Order of two Bloch levels at Γ in a tetragonal lattice with space group P4̄2₁m

A particle in the infinite continuum has H = −∇² + V, with

V = −0.2 C₁ − 0.1 C₂ + 0.2 C₃
C₁ = cos z
C₂ = cos x sin z − cos y sin z
C₃ = sin x sin y sin z

The coordinates are the phases bᵢ·r of the cell's reciprocal basis, so ∇² = ∂x² + ∂y² + 1.5∂z², with energies in units of ħ²b₁²/2m. Reciprocal vectors G = (h, j, l) have integer entries, and |G|² = h² + j² + 1.5l².

At Bloch vector k = (0, 0, 0), sector A is odd under (x, y, z) → (−y + π, −x + π, z) and (−x, −y, z). Sector B is odd under (−x + π, y + π, −z) and (y + π, x + π, z). Bound their lowest levels, E_A and E_B, and Δ = E_B − E_A.

Bounds and percentage ranges are rounded outwards (lower limits down, upper ones up). Percentages, and bounds on Δ for this V, come from the printed numbers.

Term by term V ≥ −(0.2×1 + 0.1×2 + 0.2×1) = −0.6, and subdividing the cell proves V ≥ v = −0.321.

Sector A has symmetrized waves of kinetic energy 1, 2, 2.5, …, of which 13 are needed.

function | kinetic energy t | mean square
f₁ = sin x − sin y | 1 | 1
f₂ = sin x sin z − sin y sin z | 2.5 | 1/2
f₃ = sin x cos z − sin y cos z | 2.5 | 1/2
f₄ = sin(x + y) sin z | 3.5 | 1/4
f₅ = sin 2x sin z + sin 2y sin z | 5.5 | 1/2
f₆ = sin(2x + y) sin z − sin(x + 2y) sin z | 6.5 | 1/2
f₇ = sin(2x − y) sin z + sin(x − 2y) sin z | 6.5 | 1/2
f₈ = sin x sin 2z − sin y sin 2z | 7 | 1/2
f₉ = sin x cos 2z − sin y cos 2z | 7 | 1/2
f₁₀ = sin(x + y) sin 2z | 8 | 1/4
f₁₁ = sin 2x sin 2z + sin 2y sin 2z | 10 | 1/2
f₁₂ = sin(2x + y) sin 2z − sin(x + 2y) sin 2z | 11 | 1/2
f₁₃ = sin(2x − y) sin 2z + sin(x − 2y) sin 2z | 11 | 1/2

C₁f₁ = f₃
C₂f₁ = −f₄ + (1/2) f₅
C₃f₁ = −(1/2) f₂ − (1/4) f₆ + (1/4) f₇
Vf₁ = −0.1 f₂ − 0.2 f₃ + 0.1 f₄ − 0.05 f₅ − 0.05 f₆ + 0.05 f₇
C₁f₃ = (1/2) f₁ + (1/2) f₉
C₂f₃ = −(1/2) f₁₀ + (1/4) f₁₁
C₃f₃ = −(1/4) f₈ − (1/8) f₁₂ + (1/8) f₁₃
Vf₃ = −0.1 f₁ − 0.05 f₈ − 0.1 f₉ + 0.05 f₁₀ − 0.025 f₁₁ − 0.025 f₁₂ + 0.025 f₁₃

So f₁ has energy θ = 1, and squared couplings (after normalization) w₂ = 0.1²/2 = 0.005, w₃ = 0.2²/2 = 0.02, w₄ = 0.1²/4 = 0.0025, w₅ = 0.05²/2 = 0.00125, w₆ = 0.05²/2 = 0.00125 and w₇ = 0.05²/2 = 0.00125. Orthogonal to f₁ and f₃, H ≥ t + v ≥ 2 − 0.321 = 1.679. So E = 0.9807 is a lower bound if the Schur complement of H − E on f₁ and f₃ is nonnegative. Each other function lowers that by at most the product of its couplings over t + v − E, which leaves [[a, b], [b, c]], with
a = 0.0193 − 0.005/1.1983 − 0.0025/2.1983 − 0.00125/4.1983 − 0.0025/5.1983 ≥ 0.01321
c = 0.75965 − 0.00625/5.6983 − 0.000625/6.6983 − 0.0003125/8.6983 − 0.000625/9.6983 ≥ 0.75835
b = −0.1
As a > 0 and ac ≥ b², E_A ≥ 0.9807. From above, f₁ + u f₃ has energy (1 − 0.2 u + 1.25 u²)/(1 + 0.5 u²), and u = 0.13 gives E_A ≤ 0.9868.

Sector B starts at t = 1, 2.5, 5, …, of which seven are needed.

function | t | mean square
g₁ = cos x + cos y | 1 | 1
g₂ = cos x cos z + cos y cos z | 2.5 | 1/2
g₃ = cos 2x sin z − cos 2y sin z | 5.5 | 1/2
g₄ = sin 2x sin y sin z + sin x sin 2y sin z | 6.5 | 1/4
g₅ = cos x cos 2z + cos y cos 2z | 7 | 1/2
g₆ = cos 2x sin 2z − cos 2y sin 2z | 10 | 1/2
g₇ = sin 2x sin y sin 2z + sin x sin 2y sin 2z | 11 | 1/4

C₁g₁ = g₂
C₂g₁ = (1/2) g₃
C₃g₁ = (1/2) g₄
Vg₁ = −0.2 g₂ − 0.05 g₃ + 0.1 g₄
C₁g₂ = (1/2) g₁ + (1/2) g₅
C₂g₂ = (1/4) g₆
C₃g₂ = (1/4) g₇
Vg₂ = −0.1 g₁ − 0.1 g₅ − 0.025 g₆ + 0.05 g₇

Here θ = 1, and w₂ = 0.2²/2 = 0.02, w₃ = 0.05²/2 = 0.00125 and w₄ = 0.1²/4 = 0.0025. Keeping g₁ and g₂, with E = 0.9859 below 5 − 0.321:
a = 0.0141 − 0.00125/4.1931 − 0.0025/5.1931 ≥ 0.01332
c = 0.75705 − 0.005/5.6931 − 0.0003125/8.6931 − 0.000625/9.6931 ≥ 0.75607
b = −0.1
As a > 0 and ac ≥ b², E_B ≥ 0.9859. From above, g₁ + u g₂ has energy (1 − 0.2 u + 1.25 u²)/(1 + 0.5 u²), and u = 0.13 gives E_B ≤ 0.9868.

So far −0.0009 ≤ Δ ≤ 0.0061, which leaves the order open. Now let P project on a sector's n functions of least kinetic energy, listed above or not. Ritz's upper bound ignores the rest. Schur's lower bound keeps the couplings to them, but lowers V to −0.321 among them. Aronszajn's lowers W = V + 0.321 ≥ 0 to WP(PWP)⁻¹PW, and also bounds the second level, which Temple's inequality needs.

sector | n | Ritz (upper) | Schur | Aronszajn | Temple | (upper − best lower)/splitting | time
A | 1 | 1.000 | 0.977 | 0.978 | 0.953 | 515% | 4 ms
A | 4 | 0.9836 | 0.9815 | 0.9816 | 0.9771 | 47% | 3 ms
A | 9 | 0.98253 | 0.98172 | 0.98172 | 0.97862 | 19% | 3 ms
A | 20 | 0.9817771 | 0.9817733 | 0.9817734 | 0.9817424 | 0.087% | 4 ms
A | 47 | 0.98177353 | 0.98177350 | 0.98177350 | 0.98177316 | 0.00070% | 11 ms
B | 1 | 1.000 | 0.982 | 0.983 | 0.981 | 398% | 4 ms
B | 3 | 0.98679 | 0.98599 | 0.98599 | 0.98427 | 19% | 3 ms
B | 7 | 0.9860462 | 0.9860431 | 0.9860431 | 0.9860274 | 0.073% | 4 ms
B | 16 | 0.98604324 | 0.98604320 | 0.98604320 | 0.98604300 | 0.00094% | 4 ms

Hence 0.00426967 ≤ Δ ≤ 0.00426974, and A is lower. Among all the levels at this k (uncertified), E_A is shared by bands 3 and 4 and E_B is band 5.

First-order perturbation theory gives Δ = 0, missing the splitting. Second order gives 1 − 0.025/1.5 − 0.0025/2.5 − 0.00125/4.5 − 0.0025/5.5 ≈ 0.98160101 for A, which is provably too low, by about 4.0% of |Δ|. For B it gives 1 − 0.02/1.5 − 0.00125/4.5 − 0.0025/5.5 ≈ 0.98593434, which is provably too low, by 2.5% to 2.6% of |Δ|.

With λV in place of V, the two unrounded second-order sums predict Δ ≈ 0.004333 λ².

λ | predicted | certified Δ
−1 | 0.00433 | [0.00426, 0.00427]
0.25 | 0.000271 | [0.000270, 0.000271]
0.5 | 0.00108 | [0.00107, 0.00108]
1 | 0.00433 | [0.00426, 0.00427]
2 | 0.0173 | [0.0163, 0.0164]
4 | 0.0693 | [0.0575, 0.0576]